Weighted clusters for a compass–Γ-type model on the doubled diamond lattice, K = (−1, −1), Γ = −0.3

Spins 1/2 with Pauli matrices σ = (X, Y, Z) sit on the infinite doubled diamond lattice (two copies, or layers, joined site by site). Its 3D cell has four sites (A1 to A4), and A2(1,0,0) is A2 shifted by (1,0,0) cells. Each cell's ten bonds form two symmetry classes:
class 1, K₁ = −1: x-bonds A1–A2, A1–A2(1,0,0), A1–A2(0,1,0), A1–A2(0,0,−1); y-bonds A3–A4, A3–A4(−1,0,0), A3–A4(0,−1,0), A3–A4(0,0,1) (in a layer, making separate nets)
class 2, K₂ = −1: z-bonds A1–A4, A2–A3 (rungs, making dimers)
H = Σ K σᵞᵢσᵞⱼ + Γ Σ (σᵅᵢσᵝⱼ + σᵝᵢσᵅⱼ) counts each bond once, with Γ = −0.3. Here γ is the bond's own axis, and α and β are the other two. Bound the ground-state energy per site, e.

Bounds are rounded outwards (lower ones down, upper ones up). Unless stated otherwise, gaps and percentages come from the printed numbers.

Let k₁, k₂ be the means of ⟨σᵞσᵞ⟩ over each class and g₁, g₂ those of ⟨σᵅσᵝ + σᵝσᵅ⟩ over each class. Then e = −2k₁ − 0.5 k₂ − 0.6 g₁ − 0.15 g₂. A symmetry that permutes the bonds' axes permutes X, Y and Z with them, by a rotation that includes time reversal if the permutation is odd. One bond is diagonal in Bell states, with levels 1, 1, −0.4, −1.6. Term by term, e ≥ −(5/2) × 1.6 = −4.0000.

Any state bounds e from above. These repeat a unit along the given cell vectors, perhaps with commuting or disjoint gates on top, so that interval arithmetic can evaluate them on the infinite lattice.
optimized unit | repeated by | e ≤
four unentangled spins | (1,0,0) (0,1,0) (0,0,1) | −2.15 + 10⁻⁶
four spins with 10 commuting gates exp(−iθSᶻSᶻ), one a bond, in local axes | (1,0,0) (0,1,0) (0,0,1) | −2.2547
one 12-site cluster | (1,0,0) (1,−1,1) (0,1,2) | −2.2301
one 16-site cluster joined by four 4-site gates | (1,1,1) (1,−1,1) (1,−1,−1) | −2.2502

For Anderson's cluster bound, spread one cell's total couplings, −8 for k₁, −2 for k₂, −2.4 for g₁ and −0.6 for g₂, over the matching terms in a cluster, to make an operator W. Averaged over its symmetry copies, ⟨W⟩ = 4e in the ground state, so e ≥ λ/4 for its lowest eigenvalue λ. The weights can be tuned, and other terms added with weights that cancel over equivalent places, since neither changes that average. These are five of 17 clusters tried with tuned weights, each the best trade-off of bound and simplicity in its size range, except IV, picked as a weaker contrast:
I, A1 with four of its five neighbours: A1, A4, A2(1,0,0), A2(0,1,0), A2(0,0,−1)
II, A1 with its five neighbours and one further site: A1, A2, A4, A3, A2(1,0,0), A2(0,1,0), A2(0,0,−1)
III, A1 with four of its five neighbours and three further sites: A1, A4, A2(1,0,0), A2(0,1,0), A2(0,0,−1), A3(1,0,0), A3(0,1,0), A3(0,0,−1)
IV, a class-2 bond with three of its eight neighbours and three further sites: A1, A4, A2(1,0,0), A2(0,1,0), A2(0,0,−1), A1(1,0,0), A1(0,1,0), A1(0,0,−1)
V, a class-1 bond with its eight neighbours: A1, A2, A3, A4, A1(−1,0,0), A1(0,−1,0), A1(0,0,1), A2(1,0,0), A2(0,1,0), A2(0,0,−1)

The table has certified lower bounds on e, with the number of free weights in brackets. The gap is from a row's best bound to the best trial state's energy, relative to that energy's magnitude, 2.2547.
cluster | sites | bonds by class | equal weights | tuned weights | added pair terms | added four-site terms | gap | seconds
I | 5 | 3+1 | −2.4026 | none free | −2.3989 (9) | none free | 6.4% | 0.1
II | 7 | 5+2 | −2.4504 | −2.3218 (6) | −2.2764 (69) | not run | 0.96% | 4
III | 8 | 6+4 | −2.3963 | −2.3458 (2) | −2.3122 (13) | −2.3119 (31) | 2.5% | 1
IV | 8 | 6+1 | −2.6762 | −2.3699 (2) | −2.3091 (40) | not run | 2.4% | 3
V | 10 | 8+2 | −2.3771 | −2.2853 (4) | −2.2668 (44) | not run | 0.54% | 20
On V, tuned weights close 75% of the gap from −2.3771 and added pair terms 15%. The 7 sites of II beat the 8 of III by 0.0355.

Number the sites of V from 1 to 10. Each row's terms share its weight evenly.
for | terms | equal weight | mean in a ground state of that W | tuned weight
k₁ | 1–2 | −1 | 0.852 | −6.39
k₁ | 1–8, 1–9, 1–10, 2–5, 2–6, 2–7 | −6 | 0.931 | −1.58
k₁ | 3–4 | −1 | 0.941 | −0.03
k₂ | 1–4, 2–3 | −2 | 0.240 | −2
g₁ | 1–2 | −0.3 | 0.196 | −0.14
g₁ | 1–8, 1–9, 1–10, 2–5, 2–6, 2–7 | −1.8 | 0.359 | −2.23
g₁ | 3–4 | −0.3 | 1.307 | −0.03
g₂ | 1–4, 2–3 | −0.6 | 0.915 | −0.6
Equal weights let g₁ be 0.196 on 1–2 but 1.307 on the equivalent 3–4. Tuning gives these two terms the weights −0.14 and −0.030, and both means become 0.256 in a mixture of the tuned W's lowest states. With these rounded weights, interval Cholesky factorization proves W ≥ −9.1411, so e ≥ −2.2853.

That optimum still tells apart operators that the lattice makes equivalent. Added terms equalize the sets (a), (b) and (c) in turn, each the best of up to four tried, using five of the 40 further free weights.
set | added terms | mean just before its turn | weight
(a) | X₁X₇, X₂X₈, X₂X₉, X₁X₅, X₁X₆, X₂X₁₀ | 0.910 | −3.29
(a) | X₅X₆, X₅X₇, X₆X₇, X₈X₉, X₈X₁₀, X₉X₁₀ | 0.963 | 3.29
(b) | Y₁Z₃, Y₂Z₄ | 0.037 | −0.39
(b) | Z₁X₃, Z₂X₄ | 0.033 | −0.41
(b) | X₃Z₅, X₃Z₆, X₃Z₇, X₄Z₈, X₄Z₉, X₄Z₁₀ | −0.038 | 0.29
(b) | Z₃Y₅, Z₃Y₆, Z₃Y₇, Z₄Y₈, Z₄Y₉, Z₄Y₁₀ | 0.101 | 0.51
(c) | X₁Y₃, X₂Y₄ | 0.917 | −2.06
(c) | Y₃X₅, Y₃X₆, Y₃X₇, Y₄X₈, Y₄X₉, Y₄X₁₀ | 0.921 | 2.06
The eight earlier weights are now −2.13, −5.99, 0.12, −2, −0.57, −1.83, 0, −0.6. With this rounding, W ≥ −9.0680, so e ≥ −2.2670, a gain of 0.0183. With unrounded weights, the three steps bring 82.1%, 13.4% and 4.5% of the gain. The table's −2.2668 comes from a separate certificate, with all 44 free weights tuned to seven decimals.

The best lower bound is the table's entry for V with added pair terms, whose certificate isn't printed. So −2.2668 ≤ e ≤ −2.2547, which is 0.1047 to 0.1168 below the unentangled state's −2.15. Diagonalizing 16 sites with periods (1,1,1) (1,−1,1) (1,−1,−1) gives an uncertified −2.2592.
uncertified mean | optimum of cluster V | best trial state | difference × coefficient in e
k₁ | 0.9340 | 0.9524 | −0.0368
k₂ | 0.1818 | 0.1570 | 0.0124
g₁ | 0.2296 | 0.1705 | 0.0355
g₂ | 1.1334 | 1.1269 | 0.0010
The last column adds up to 0.0121, which is cluster V's gap.

Retuning cluster II, without added terms, at other values of Γ gives these bounds, beside its uncertified means:
Γ | e ≥ | k₁ | k₂ | g₁ | g₂
−0.9 | −3.3038 | 0.70 | 0.35 | 0.70 | 1.03
−0.7 | −2.9364 | 0.78 | 0.31 | 0.61 | 1.05
−0.5 | −2.6054 | 0.85 | 0.26 | 0.50 | 1.09
−0.1 | −2.1068 | 0.97 | 0.17 | 0.14 | 1.16
0.1 | −2.1065 | 0.97 | 0.17 | −0.13 | −1.15
0.5 | −2.5927 | 0.87 | 0.23 | −0.48 | −1.04
Used as a trial state at another Γ, the original ground state has energy e + (2g₁ + 0.5 g₂)(Γ + 0.3), which can't be below that row's bound. Since e ≤ −2.2547, Γ = −0.1 gives 2g₁ + 0.5 g₂ ≥ (−2.1068 + 2.2547)/0.2 ≥ 0.739 and Γ = −0.7 gives 2g₁ + 0.5 g₂ ≤ (−2.9364 + 2.2547)/(−0.4) ≤ 1.705.